Josephson array at offset charge 1/2 on the pyrochlore lattice: moment bootstrap

On the infinite pyrochlore lattice (corner-sharing tetrahedra), each site has a phase θ and an integer charge n = −i∂/∂θ. A site has 6 neighbours. With ν = n − 1/2 and θ_ij = θ_i − θ_j,
H = ½ Σ ν_i² + (1/8) Σ_⟨ij⟩ ν_i ν_j − (1/8) Σ_⟨ij⟩ cos θ_ij.
Bound the ground-state energy per site, e.

Bounds and proved ranges are rounded outwards (lower ends down, upper ends up). Gaps come from the rounded bounds.

A first lower bound is an uncertainty relation. Let C + iS = (1/8) Σ_j exp i(θ − θ_j) around a site, so that C² + S² ≤ 9/16. For A = ν − i(3/2)S, A†A ≥ 0 reads ν² ≥ (3/2)C − (9/4)S². Using 2ν_i ν_j ≥ −ν_i² − ν_j², a site's energy is at least (1/8)ν² − ½C ≥ (9/32)C² − (5/16)C − 81/512, so e ≥ −0.246. Using instead ν² ≥ 1/4 and C ≤ 3/4 gives −11/32.

Trial states give the upper bounds −0.0071 from a mean-field product with ⟨n⟩ = 0.50 and |⟨exp iθ⟩| = 0.67; −0.0188 from a product of clusters of 4 sites.

The bootstrap works with the moments of a large periodic lattice's ground state, which stays a ground state when averaged over the space group, complex conjugation, the global phase and (θ, ν) → (−θ, −ν). Let 1 be a neighbour of site 0, and average over the choices. Products are Weyl-ordered. Then
e = ½⟨ν²⟩ + (3/8)⟨ν₀ν₁⟩ − (3/8)⟨cos(θ₀ − θ₁)⟩.
Minimizing this under constraints that the ground state obeys gives a lower bound. For any operators O, the matrix ⟨O†O′⟩ is positive (positivity), and ⟨[H, O]⟩ = 0 (stationarity). As no O can lower the energy, the matrix G(O, O′) = ½⟨O†[H, O′] + O′†[H, O]⟩ is positive too (stability). For example,
G(ν, ν) = (3/8)⟨cos(θ₀ − θ₁)⟩
G(exp(iθ), exp(iθ)) = 1/2

The first rung is positivity for the operators 1, ν₀, and ν_j and exp ±iθ_0j for the 6 neighbours j of site 0. Later rungs add stationarity and stability, which grow with the moments in use, and these groups of operators (not counting any that the first rung has):
phases (25 operators): exp iθ within two steps
far (66 operators): ν and exp iθ_ij on bonds with an end within one step
two-step (66 operators): exp iθ_ik for two-step paths ijk that contain site 0
doubles (12 operators): exp 2iθ_ij on bonds at site 0
kicks (38 operators): exp iθ_i times 1, ν_i, ν_j or exp iθ_ij on the same bonds
currents (24 operators): ν_i exp ±iθ_ij there
integers: ⟨O†N(N − 1)O′⟩ is positive for phase factors O, as N = n₀ or n₀ + n_j is a whole number
Each dual certificate is checked in interval arithmetic. Its residual is controlled by a priori bounds from ⟨ν²⟩ ≤ 4.8, which holds because e is at most the energy of n = 0.

Each row keeps the earlier constraints. Where there was a choice, the first column shows the gap that each candidate would leave, and the best was taken. Gaps to −0.0188 are relative to the best trial state's gain over the state n = 0, which is 7/32 + 0.0188 ≈ 0.2376.
gap if added | added | moments | largest matrix | e ≥ | gap | seconds (other candidates excluded)
– | first rung | 11 | 20 | −0.1126 | 39% | 0.02
phases 39%, far 36%, two-step 34%, doubles 32%, kicks 26%, currents 26%, integers 38%, stationarity 39%, stability 39% | kicks | 33 | 38 | −0.0798 | 26% | 0.04
phases 24%, far 24%, two-step 25%, doubles 26%, currents 26%, integers 23%, stationarity 25%, stability 24% | integers | 77 | 38 | −0.0733 | 23% | 0.06
phases 21%, far 20%, two-step 22%, doubles 23%, currents 19%, stationarity 22%, stability 23% | currents | 80 | 44 | −0.0651 | 19% | 0.08
phases 17%, far 14%, two-step 15%, doubles 18%, stationarity 19%, stability 19% | far | 235 | 110 | −0.0520 | 14% | 0.3
phases 14%, two-step 13%, doubles 14%, stationarity 14%, stability 14% | two-step | 497 | 164 | −0.0504 | 13% | 1
phases 13%, doubles 13%, stationarity 13%, stability 13% | doubles | 539 | 176 | −0.0496 | 13% | 2
phases 13%, stationarity 13%, stability 13% | stationarity | 539 | 176 | −0.0494 | 13% | 2
phases 13%, stability 13% | stability | 1354 | 176 | −0.0492 | 13% | 12
– | phases | 1493 | 176 | −0.0492 | 13% | 13
The last rung has 65 stationarity equations. Its gap is 19% without integers, 18% without currents, 15% without far, 14% without two-step and still 13% without any one of doubles, stationarity, stability, phases or kicks.

Some optimal moments of the first and last rungs follow. They are uncertified, and quantities at an optimum use their unrounded values. Extremizing a moment on the last rung, with the energy held below the best trial state's, proves a range for it. A dash marks a first-rung moment that isn't in e, or a range that wasn't calculated.
moment | first rung | last rung | proved range
⟨ν²⟩ | 0.18 | 0.32 | 0.26 to 0.46
⟨cos(θ₀ − θ₁)⟩ | 0.51 | 0.51 | 0.34 to 0.58
⟨ν₀ν₁⟩ | −0.030 | −0.055 | −0.091 to 0.008
⟨cos(2θ₀ − 2θ₁)⟩ | – | 0.051 | –
In all, −0.0492 ≤ e ≤ −0.0188. Fitted to the last rung's moments, the operator A ≈ ν₀ − 0.24i Σ_j sin θ_0j + 0.14i Σ_j sin 2θ_0j has ⟨A†A⟩ = 0.0037 before rounding, against 0.32 for its first term alone, so its square is a nearly tight constraint.

With kicks, integers, currents, far and two-step added, at other Josephson couplings:
factor | e ≥ | trial state's e | ⟨ν²⟩
1/4 | 0.070 | 0.091 | 0.249 to 0.328
1/2 | 0.035 | 0.060 | 0.24 to 0.39
2 | −0.264 | −0.222 | 0.29 to 0.77
4 | −0.780 | −0.726 | 0.44 to 1.13